Testing a local energy checked on a grid for a sum of exponentials

(a) A particle in three dimensions has H = −∇² + V with V = −12e^(−r) − 10e^(−2r) (ħ²/2m = 1). E₀ is its lowest energy. The ground state has no node, so work among s states. On u = rψ, with u(0) = 0, H acts as −u″ + Vu. Put z = 1 − e^(−r) ∈ (0, 1), so that z′ = 1 − z and V = −22 + 32z − 10z². Let C be the least value of Hξ/ξ at z = 1/4, 1/2 and 3/4, where ξ > 0 stands for u and has −ξ′/ξ = 3 − 3/(2z). Prove or refute the claim E₀ ≥ C.
(b) As in (a), with V = −20e^(−r) − 10e^(−2r) (which becomes −30 + 40z − 10z²) and −ξ′/ξ = 9/2 − 2/z.
(c) As in (a), with V = −60e^(−r) − 10e^(−2r) (which becomes −70 + 80z − 10z²) and −ξ′/ξ = 8 − 3/z.

Bounds are rounded outwards (lower ones down, upper ones up), energy variances are rounded up, and in the proof C is rounded towards E₀. Gaps and percentages come from the rounded numbers as printed.

(a) The local energy is −22 + 32z − 10z² + (3/(2z²) − 3/(2z)) − (9/(4z²) − 9/z + 9) = −3/(4z²) + 15/(2z) − 31 + 32z − 10z², with the values
  z = 1/4: −12 + 30 − 31 + 8 − 5/8 = −45/8
  z = 1/2: −3 + 15 − 31 + 16 − 5/2 = −11/2
  z = 3/4: −4/3 + 10 − 31 + 24 − 45/8 = −95/24
so C = −45/8 = −5.625. But at z = 1/8 it is −48 + 60 − 31 + 4 − 5/32 = −485/32, which is lower, so Barta's inequality with ξ does not give C.

Let E₁ be the bottom of the rest of the spectrum in this sector. The Hulthén potential V₀ = −9/z has levels eₙ = −(9 + (n + 1)²)²/(2n + 2)² while (n + 1)² < 9, and a continuum from −9. Since
  z(V − V₀ − 25/3) = 9 − 91z/3 + 32z² − 10z³ = (z − 2/3)²(143/12 − 10z) + (27/4)(z − 20/27)² ≥ 0
min–max gives E₁ ≥ −169/16 + 25/3 = −107/48 > −7/3. If E₁ ≥ ρ, then (H − E₀)(H − ρ) ≥ 0, so a state of mean energy η < ρ and variance σ² gives Temple's bounds η − σ²/(ρ − η) ≤ E₀ ≤ η.

For u = (1 + 3z)φ with φ = z e^(−2r), (H + 5)u = (−1/z + 16 − 67z + 86z² − 30z³)φ. Averaging over the normalized φ², ⟨zⁿ⁺¹⟩/⟨zⁿ⟩ = (n + 3)/(n + 7), so ⟨1/z²⟩ = 15, ⟨1/z⟩ = 3, ⟨z⟩ = 3/7, ⟨z²⟩ = 3/14, ⟨z³⟩ = 5/42, ⟨z⁴⟩ = 1/14, ⟨z⁵⟩ = 1/22 and ⟨z⁶⟩ = 1/33. Then
  ‖u‖² = ⟨1 + 6z + 9z²⟩ = 1 + 18/7 + 27/14 = 11/2
  (u, (H + 5)u) = ⟨−1/z + 13 − 19z − 115z² + 228z³ − 90z⁴⟩ = −3 + 13 − 57/7 − 345/14 + 190/7 − 45/7 = −29/14
  ‖(H + 5)u‖² = ⟨1/z² − 32/z + 390 − 2316z + 7301z² − 12484z³ + 11416z⁴ − 5160z⁵ + 900z⁶⟩ = 15 − 96 + 390 − 6948/7 + 3129/2 − 31210/21 + 5708/7 − 2580/11 + 300/11 = 191/66
so η = −5 + (−29/14)/(11/2) = −414/77 and σ² = (191/66)/(11/2) − (29/77)² < 0.385. Thus E₀ ≥ −414/77 − 0.385/(−7/3 + 414/77) > −5.504. That exceeds C, so the claim is true here.

So −5.504 ≤ E₀ ≤ −5.376, a gap of 2.4% of the binding energy. Numerically (uncertified) E₀ ≈ −5.3872. On the same scale the lower bound misses it by 2.2%, and the upper by 0.21%. C = −5.625 lies below the numerical E₀ by 4.4% of that scale.

(b) The local energy is −30 + 40z − 10z² + (2/z² − 2/z) − (4/z² − 18/z + 81/4) = −2/z² + 16/z − 201/4 + 40z − 10z², with the values
  z = 1/4: −32 + 64 − 201/4 + 10 − 5/8 = −71/8
  z = 1/2: −8 + 32 − 201/4 + 20 − 5/2 = −35/4
  z = 3/4: −32/9 + 64/3 − 201/4 + 30 − 45/8 = −583/72
so C = −71/8 > −8.88. But at z = 1/6 it is −72 + 96 − 201/4 + 20/3 − 5/18 = −715/36, which is lower, so Barta's inequality with ξ does not give C.

The state u = z e^(−ar) has ⟨zⁿ⁺¹⟩/⟨zⁿ⟩ = (n + 3)/(2a + n + 3), and kinetic energy a(a + 1). So ⟨H⟩ = a(a + 1) − 30 + 120/(2a + 3) − 60/((a + 2)(2a + 3)), which has a minimum near a = 1.70, and a = 3/2 gives E₀ ≤ 15/4 − 30 + 20 − 20/7 = −255/28 < −9.10. That is less than C, so the claim is false.

A valid lower bound. For real W(r), integrating ‖u′ + Wu‖² by parts gives H = A†A + U, with A = d/dr + W and U = V + W′ − W² (it is enough to treat u that vanish near r = 0). As A†A ≥ 0, E₀ ≥ inf U, and a number lies under U if the difference can be written with no negative term. With W = a/z + b, U = −(a² + a)/z² + (a − 2ab)/z − b² − 30 + 40z − 10z², and inf U is largest near a = −1.00 and b = 2.71. For W = 3 − 1/z,
  W′ = 1/z² − 1/z and W² = 1/z² − 6/z + 9
  U = 5/z − 39 + 40z − 10z²
  z(U + 61/5) = 5 − 134z/5 + 40z² − 10z³ = (z − 2/5)²(31 − 10z) + (z − 1/5)² ≥ 0
so E₀ ≥ −61/5 = −12.2.

So −12.20 ≤ E₀ ≤ −9.10, a gap of 32% of the binding energy. Numerically (uncertified) E₀ ≈ −9.610. On the same scale the lower bound misses it by 27%, and the upper by 5.3%. C = −8.875 lies above the numerical E₀ by 7.6% of that scale.

(c) The local energy is −70 + 80z − 10z² + (3/z² − 3/z) − (9/z² − 48/z + 64) = −6/z² + 45/z − 134 + 80z − 10z², with the values
  z = 1/4: −96 + 180 − 134 + 20 − 5/8 = −245/8
  z = 1/2: −24 + 90 − 134 + 40 − 5/2 = −61/2
  z = 3/4: −32/3 + 60 − 134 + 60 − 45/8 = −727/24
so C = −245/8 > −30.7. But at z = 1/6 it is −216 + 270 − 134 + 40/3 − 5/18 = −1205/18, which is lower, so Barta's inequality with ξ does not give C.

The state u = z e^(−ar) has ⟨zⁿ⁺¹⟩/⟨zⁿ⟩ = (n + 3)/(2a + n + 3), and kinetic energy a(a + 1). So ⟨H⟩ = a(a + 1) − 70 + 240/(2a + 3) − 60/((a + 2)(2a + 3)), which has a minimum near a = 2.64, and a = 3 gives E₀ ≤ 12 − 70 + 80/3 − 4/3 = −98/3 < −32.6. That is less than C, so the claim is false.

A valid lower bound. With W = a/z + b, U = −(a² + a)/z² + (a − 2ab)/z − b² − 70 + 80z − 10z², and inf U is largest near a = −1.00 and b = 3.51. For W = 4 − 1/z,
  W′ = 1/z² − 1/z and W² = 1/z² − 8/z + 16
  U = 7/z − 86 + 80z − 10z²
  z(U + 198/5) = 7 − 232z/5 + 80z² − 10z³ = (z − 3/10)²(175/4 − 10z) + (121/4)(z − 7/22)² ≥ 0
so E₀ ≥ −198/5 = −39.6.

So −39.6 ≤ E₀ ≤ −32.6, a gap of 21% of the binding energy. Numerically (uncertified) E₀ ≈ −34.09. On the same scale the lower bound misses it by 16%, and the upper by 4.4%. C ≈ −30.63 lies above the numerical E₀ by 10% of that scale.